Order of two Bloch levels at k = (1/2, 0, 1/2) in a body-centred tetragonal lattice with space group I422

A particle in the infinite continuum has H = −∇² + V, with

V = C₁ + 0.8 C₂ + 0.8 C₃
C₁ = cos x cos z + cos y cos z
C₂ = cos 2x + cos 2y
C₃ = sin 2x sin y sin z − sin x sin 2y sin z

The coordinates are the phases bᵢ·r of the conventional cell's reciprocal basis, so ∇² = ∂x² + ∂y² + 0.75∂z², with energies in units of ħ²b₁²/2m. Reciprocal vectors G = (h, j, l) have integer entries with h + j + l even, and |G|² = h² + j² + 0.75l².

At Bloch vector k = (1/2, 0, 1/2), sector A is even under (x, y, z) → (−x, y, −z). Sector B is odd under (−x, y, −z). Bound their lowest levels, E_A and E_B, and Δ = E_B − E_A.

Bounds are rounded outwards (lower ones down, upper ones up), and each term in a sum's upper bound is rounded up. Percentages and bounds on Δ come from the printed numbers.

Term by term V ≥ −(1×2 + 0.8×2 + 0.8×2) = −5.2, and subdividing the cell proves V ≥ v = −2.2.

Sector A has symmetrized waves of kinetic energy 0.4375, 1.4375, 1.4375, …, of which 16 are needed.

function | kinetic energy t | mean square
f₁ = cos(x/2 + z/2) | 0.4375 | 1/2
f₂ = cos(x/2 − z/2) cos y | 1.4375 | 1/4
f₃ = cos(x/2 − 3z/2) | 1.9375 | 1/2
f₄ = cos(3x/2 − z/2) | 2.4375 | 1/2
f₅ = cos(x/2 + 3z/2) cos y | 2.9375 | 1/4
f₆ = cos(3x/2 + z/2) sin y | 3.4375 | 1/4
f₇ = cos(3x/2 + 3z/2) | 3.9375 | 1/2
f₈ = cos(x/2 + z/2) cos 2y | 4.4375 | 1/4
f₉ = cos(x/2 + z/2) sin 2y | 4.4375 | 1/4
f₁₀ = cos(3x/2 − 3z/2) sin y | 4.9375 | 1/4
f₁₁ = cos(x/2 − 3z/2) sin 2y | 5.9375 | 1/4
f₁₂ = cos(5x/2 + z/2) | 6.4375 | 1/2
f₁₃ = cos(3x/2 − z/2) sin 2y | 6.4375 | 1/4
f₁₄ = cos(5x/2 − z/2) sin y | 7.4375 | 1/4
f₁₅ = cos(3x/2 + 3z/2) sin 2y | 7.9375 | 1/4
f₁₆ = cos(5x/2 + 3z/2) sin y | 8.9375 | 1/4

C₁f₁ = (1/4) f₁ + (1/2) f₂ + (1/4) f₃ + (1/4) f₄ + (1/2) f₅ + (1/4) f₇
C₂f₁ = (1/2) f₄ + f₈ + (1/2) f₁₂
C₃f₁ = −(1/4) f₆ + (1/4) f₉ + (1/4) f₁₀ − (1/4) f₁₁ − (1/4) f₁₃ + (1/4) f₁₄ + (1/4) f₁₅ − (1/4) f₁₆
Vf₁ = 0.25 f₁ + 0.5 f₂ + 0.25 f₃ + 0.65 f₄ + 0.5 f₅ − 0.2 f₆ + 0.25 f₇ + 0.8 f₈ + 0.2 f₉ + 0.2 f₁₀ − 0.2 f₁₁ + 0.4 f₁₂ − 0.2 f₁₃ + 0.2 f₁₄ + 0.2 f₁₅ − 0.2 f₁₆

So f₁ has energy θ = 0.4375 + 0.25 = 0.6875, and squared couplings (after normalization) w₂ = 0.5²/2 = 0.125, w₃ = 0.25² = 0.0625, w₄ = 0.65² = 0.4225, w₅ = 0.5²/2 = 0.125, w₆ = 0.2²/2 = 0.02, w₇ = 0.25² = 0.0625, w₈ = 0.8²/2 = 0.32, w₉ = 0.2²/2 = 0.02, w₁₀ = 0.2²/2 = 0.02, w₁₁ = 0.2²/2 = 0.02, w₁₂ = 0.4² = 0.16, w₁₃ = 0.2²/2 = 0.02, w₁₄ = 0.2²/2 = 0.02, w₁₅ = 0.2²/2 = 0.02 and w₁₆ = 0.2²/2 = 0.02. Orthogonal to f₁, H ≥ t + v ≥ 1.4375 − 2.2 = −0.7625. By the Schur complement, any E below −0.7625 with Σ w/(t + v − E) ≤ θ − E is a lower bound. At E = −0.91 the sum is 0.125/0.1475 + 0.0625/0.6475 + 0.4225/1.1475 + 0.125/1.6475 + 0.02/2.1475 + 0.0625/2.6475 + 0.34/3.1475 + 0.02/3.6475 + 0.02/4.6475 + 0.18/5.1475 + 0.02/6.1475 + 0.02/6.6475 + 0.02/7.6475 ≤ 0.848 + 0.097 + 0.369 + 0.076 + 0.010 + 0.024 + 0.109 + 0.006 + 0.005 + 0.035 + 0.004 + 0.004 + 0.003 = 1.590, and θ − E = 1.5975, so E_A ≥ −0.91. Temple's inequality gives nothing from f₁, since −0.7625, the bound on the sector's second level, doesn't exceed θ. V averages 0 in f₄, so f₁ + u f₄ has energy (0.6875 + 1.3 u + 2.4375 u²)/(1 + u²), and u = −0.33 gives E_A ≤ 0.48.

Sector B starts at t = 0.4375, 1.4375, 1.4375, …, of which 16 are needed.

function | t | mean square
g₁ = sin(x/2 + z/2) | 0.4375 | 1/2
g₂ = sin(x/2 − z/2) cos y | 1.4375 | 1/4
g₃ = sin(x/2 − 3z/2) | 1.9375 | 1/2
g₄ = sin(3x/2 − z/2) | 2.4375 | 1/2
g₅ = sin(x/2 + 3z/2) cos y | 2.9375 | 1/4
g₆ = sin(3x/2 + z/2) sin y | 3.4375 | 1/4
g₇ = sin(3x/2 + 3z/2) | 3.9375 | 1/2
g₈ = sin(x/2 + z/2) sin 2y | 4.4375 | 1/4
g₉ = sin(x/2 + z/2) cos 2y | 4.4375 | 1/4
g₁₀ = sin(3x/2 − 3z/2) sin y | 4.9375 | 1/4
g₁₁ = sin(x/2 − 3z/2) sin 2y | 5.9375 | 1/4
g₁₂ = sin(5x/2 + z/2) | 6.4375 | 1/2
g₁₃ = sin(3x/2 − z/2) sin 2y | 6.4375 | 1/4
g₁₄ = sin(5x/2 − z/2) sin y | 7.4375 | 1/4
g₁₅ = sin(3x/2 + 3z/2) sin 2y | 7.9375 | 1/4
g₁₆ = sin(5x/2 + 3z/2) sin y | 8.9375 | 1/4

C₁g₁ = −(1/4) g₁ + (1/2) g₂ − (1/4) g₃ + (1/4) g₄ + (1/2) g₅ + (1/4) g₇
C₂g₁ = −(1/2) g₄ + g₉ + (1/2) g₁₂
C₃g₁ = (1/4) g₆ − (1/4) g₈ − (1/4) g₁₀ + (1/4) g₁₁ − (1/4) g₁₃ + (1/4) g₁₄ + (1/4) g₁₅ − (1/4) g₁₆
Vg₁ = −0.25 g₁ + 0.5 g₂ − 0.25 g₃ − 0.15 g₄ + 0.5 g₅ + 0.2 g₆ + 0.25 g₇ − 0.2 g₈ + 0.8 g₉ − 0.2 g₁₀ + 0.2 g₁₁ + 0.4 g₁₂ − 0.2 g₁₃ + 0.2 g₁₄ + 0.2 g₁₅ − 0.2 g₁₆

Here θ = 0.4375 − 0.25 = 0.1875, and w₂ = 0.5²/2 = 0.125, w₃ = 0.25² = 0.0625, w₄ = 0.15² = 0.0225, w₅ = 0.5²/2 = 0.125, w₆ = 0.2²/2 = 0.02, w₇ = 0.25² = 0.0625, w₈ = 0.2²/2 = 0.02, w₉ = 0.8²/2 = 0.32, w₁₀ = 0.2²/2 = 0.02, w₁₁ = 0.2²/2 = 0.02, w₁₂ = 0.4² = 0.16, w₁₃ = 0.2²/2 = 0.02, w₁₄ = 0.2²/2 = 0.02, w₁₅ = 0.2²/2 = 0.02 and w₁₆ = 0.2²/2 = 0.02. E must stay below 1.4375 − 2.2 = −0.7625. At E = −0.94 the sum is 0.125/0.1775 + 0.0625/0.6775 + 0.0225/1.1775 + 0.125/1.6775 + 0.02/2.1775 + 0.0625/2.6775 + 0.34/3.1775 + 0.02/3.6775 + 0.02/4.6775 + 0.18/5.1775 + 0.02/6.1775 + 0.02/6.6775 + 0.02/7.6775 ≤ 0.705 + 0.093 + 0.020 + 0.075 + 0.010 + 0.024 + 0.108 + 0.006 + 0.005 + 0.035 + 0.004 + 0.003 + 0.003 = 1.091, and θ − E = 1.1275, so E_B ≥ −0.94. Temple fails, as −0.7625 ≤ θ. V averages 0.15 in g₂, so g₁ + u g₂ has energy (0.1875 + 0.5 u + 0.79375 u²)/(1 + 0.5 u²), and u = −0.34 gives E_B ≤ 0.11.

So far −1.42 ≤ Δ ≤ 1.02, which leaves the order open. Now let P project on a sector's n functions of least kinetic energy, listed above or not. Ritz's upper bound ignores the rest. Schur's lower bound keeps the couplings to them, but lowers V to −2.2 among them. Aronszajn's lowers W = V + 2.2 ≥ 0 to WP(PWP)⁻¹PW, and also bounds the second level, which Temple's inequality needs.

sector | n | Ritz (upper) | Schur | Aronszajn | Temple | (upper − best lower)/splitting | time
A | 1 | 0.69 | −0.91 | −0.81 | no bound | 452% | 5 ms
A | 3 | 0.61 | −0.50 | −0.34 | no bound | 286% | 5 ms
A | 7 | 0.37 | 0.07 | 0.12 | −2.31 | 75% | 5 ms
A | 19 | 0.257 | 0.199 | 0.203 | −0.177 | 16% | 7 ms
A | 46 | 0.2189 | 0.2154 | 0.2156 | 0.1637 | 0.99% | 15 ms
A | 105 | 0.216066 | 0.215976 | 0.215978 | 0.213590 | 0.027% | 44 ms
A | 234 | 0.21598482 | 0.21598448 | 0.21598448 | 0.21596818 | 0.00010% | 0.2 s
B | 1 | 0.19 | −0.94 | −0.84 | no bound | 311% | 4 ms
B | 3 | 0.11 | −0.59 | −0.47 | no bound | 175% | 6 ms
B | 7 | 0.00 | −0.19 | −0.17 | −1.00 | 51% | 5 ms
B | 19 | −0.077 | −0.130 | −0.127 | −0.469 | 15% | 8 ms
B | 46 | −0.1146 | −0.1159 | −0.1159 | −0.1346 | 0.39% | 16 ms
B | 105 | −0.115637 | −0.115716 | −0.115715 | −0.117740 | 0.024% | 42 ms
B | 234 | −0.11570862 | −0.11570879 | −0.11570880 | −0.11571671 | 5.1×10⁻⁵% | 0.2 s

Hence −0.33169361 ≤ Δ ≤ −0.33169310, and B is lower. Among all the levels at this k (uncertified), E_A is band 2 and E_B is band 1.

First-order perturbation theory gives Δ = −0.5. Second order gives 0.6875 − 0.125/1 − 0.0625/1.5 − 0.4225/2 − 0.125/2.5 − 0.02/3 − 0.0625/3.5 − 0.34/4 − 0.02/4.5 − 0.02/5.5 − 0.18/6 − 0.02/7 − 0.02/7.5 − 0.02/8.5 ≈ 0.104 for A, which is provably too low, by about 34% of |Δ|. For B it gives 0.1875 − 0.125/1 − 0.0625/1.5 − 0.0225/2 − 0.125/2.5 − 0.02/3 − 0.0625/3.5 − 0.34/4 − 0.02/4.5 − 0.02/5.5 − 0.18/6 − 0.02/7 − 0.02/7.5 − 0.02/8.5 ≈ −0.196, which is provably too low, by about 24% of |Δ|.

Against E_B ≈ −0.1157, at n = 7 the Ritz value, −0.0072, is 0.1085 too high and the Schur bound, −0.1858, is 0.0701 too low. The omitted part of the state has mean kinetic energy 5.0 and mean potential −0.5 (uncertified), where the bound assumes −2.2. Giving every omitted function the least of their kinetic energies, 3.4375, makes the Schur bound −0.3616, which multiplies its error by 3.5. Using the floor −5.2 instead makes the Schur bound −1.8378, which multiplies its error by 25.